Coupled CH₃ tops in N-nitrosodimethylamine

In N-nitrosodimethylamine (SMILES CN(C)N=O), top 1 is a CH₃ on N and top 2 a CH₃ on N, with top 2 nearer to the O atom. Let φᵢ be top i's angle from the potential's minimum, right-handed about the bond that points out to it. With pᵢ = −i∂/∂φᵢ, yᵢ = 1 − cos 3φᵢ and sᵢ = sin 3φᵢ, the model on the torus is, in cm⁻¹,

H = 5.5p₁² + 5.38p₂² − 0.19p₁p₂ + 382y₁ + 115y₂ + 6y₁y₂ − 48s₁s₂.

The potential was fitted to MP2/def2-TZVP energies of relaxed structures (rms error 4 cm⁻¹), and the kinetic terms come from the moments of inertia; the rounded numbers define H. Each pᵢ is conserved modulo 3. Let E(σ₁,σ₂) be the lowest level with pᵢ ≡ σᵢ, and bound E(0,0), E(1,0), E(0,1), E(1,1) and E(1,−1) well enough to order them. All claims are about this model, not about experiment.

Bounds, including derived ones and the separated tops' levels, are rounded outwards (lower ones down, upper ones up), unless marked ≈. The percentage comes from the printed numbers.

First separate the tops, using −0.19p₁p₂ ≥ −0.095(p₁² + p₂²), 6y₁y₂ ≥ 0 and −48s₁s₂ ≥ −24(s₁² + s₂²). Then H ≥ h₁ + h₂, with h₁ = 5.405p₁² + 382y₁ − 24s₁² and h₂ = 5.285p₂² + 115y₂ − 24s₂². Plane waves with a bounded tail give their two lowest levels from below: h₁ has 88.167 and 259.963 for σ = 0, and 88.167 and 259.95 for σ = ±1; h₂ has 41.112 and 124.496 for σ = 0, and 41.238 and 122.28 for σ = ±1. The sum of the two tops' lowest levels bounds a sector's lowest level. The smaller sum with one top excited, β, bounds its next level.

sector | separable bound | β
(0,0) | 129.279 | 212.663
(1,0) | 129.279 | 212.663
(0,1) | 129.405 | 210.447
(1,1) | 129.405 | 210.447
(1,−1) | 129.405 | 210.447

Against the upper bound E(0,0) ≤ 143.207462 found below, this is 13.9 too low (9.7% of E(0,0), in 400 ms), whereas the product state closest to the last Ritz vector below gives E(0,0) ≤ 143.67, 0.46 higher. Switching on one coupling at a time (uncertified), −0.19p₁p₂ moves the level by −0.0046 and leaves a slack of 1.2; 6y₁y₂ moves the level by 0.18 and leaves a slack of 0.18; −48s₁s₂ moves the level by −0.55 and leaves a slack of 13.

In waves with pᵢ = σᵢ + 3kᵢ, the diagonal is the kinetic energy plus 503, and the elements for a step in (p₁, p₂) are −194 for ±(3, 0), −60.5 for ±(0, 3), 13.5 for ±(3, 3) and −10.5 for ±(3, −3). Keep |kᵢ| ≤ M. The Ritz vector's mean and variance, evaluated exactly, go into Temple's inequality with β. In the table it first beats the separable bound at M = 3, where it is 143.437 − 231.59/(212.663 − 143.437) ≈ 140.09 for E(0,0). Differences between sectors are taken before the levels' bounds are rounded.

M | E(0,0) | E(1,0) − E(0,0) | E(0,1) − E(0,0) | E(1,1) − E(1,−1) | time
1 | [−610, 190] | [−972, 804] | [−989, 802] | [−1262, 1272] | –
2 | [103, 148] | [−51, 46] | [−47, 45] | [−55, 55] | 20 ms
3 | [140.0, 143.5] | [−4.7, 3.5] | [−3.4, 3.5] | [−6, 6] | 30 ms
4 | [143.09, 143.22] | [−0.21, 0.13] | [−0.02, 0.23] | [−0.22, 0.22] | 50 ms
5 | [143.2056, 143.2076] | [−0.0039, 0.0023] | [0.1066, 0.1105] | [−0.0044, 0.0044] | 80 ms
6 | [143.207445, 143.207463] | [0.000215, 0.000277] | [0.10858, 0.10863] | [−4.6×10⁻⁵, 4.6×10⁻⁵] | 100 ms
7 | [143.207461, 143.207462] | [0.00025914, 0.00025949] | [0.10860, 0.10861] | [−4.2×10⁻⁷, 1.3×10⁻⁷] | 200 ms
8 | [143.207461, 143.207462] | [0.00025940, 0.00025941] | [0.10860, 0.10861] | [−1.448×10⁻⁷, −1.427×10⁻⁷] | 200 ms
9 | [143.207461, 143.207462] | [0.00025940, 0.00025941] | [0.10860, 0.10861] | [−1.4374×10⁻⁷, −1.4373×10⁻⁷] | 300 ms

The sign of E(1,0) − E(0,0) is fixed at M = 6, the sign of E(0,1) − E(0,0) is fixed at M = 5 and the sign of E(1,1) − E(1,−1) is fixed at M = 8. The last row's bounds also put E(0,1) − E(1,0) in [0.10834, 0.10835] and E(1,1) − E(0,1) in [0.00025941, 0.00025942], so the order in N-nitrosodimethylamine is E(0,0) < E(1,0) < E(0,1) < E(1,1) < E(1,−1). The splitting E(1,0) − E(0,0) is 7.7766 to 7.7770 MHz. For independent tops the splittings would add; here the mean of E(1,±1) departs from that by an amount in [8.43×10⁻⁸, 8.44×10⁻⁸]. Alone, and uncertified, −0.19p₁p₂ would make E(1,1) − E(1,−1) equal to −1.3×10⁻⁷, and −48s₁s₂ to 2.5×10⁻⁹.

Gaps and ratios use the printed bounds unless stated. Intermediate decimals and uncertified values are each rounded from full precision. The conclusions use the row M = 9.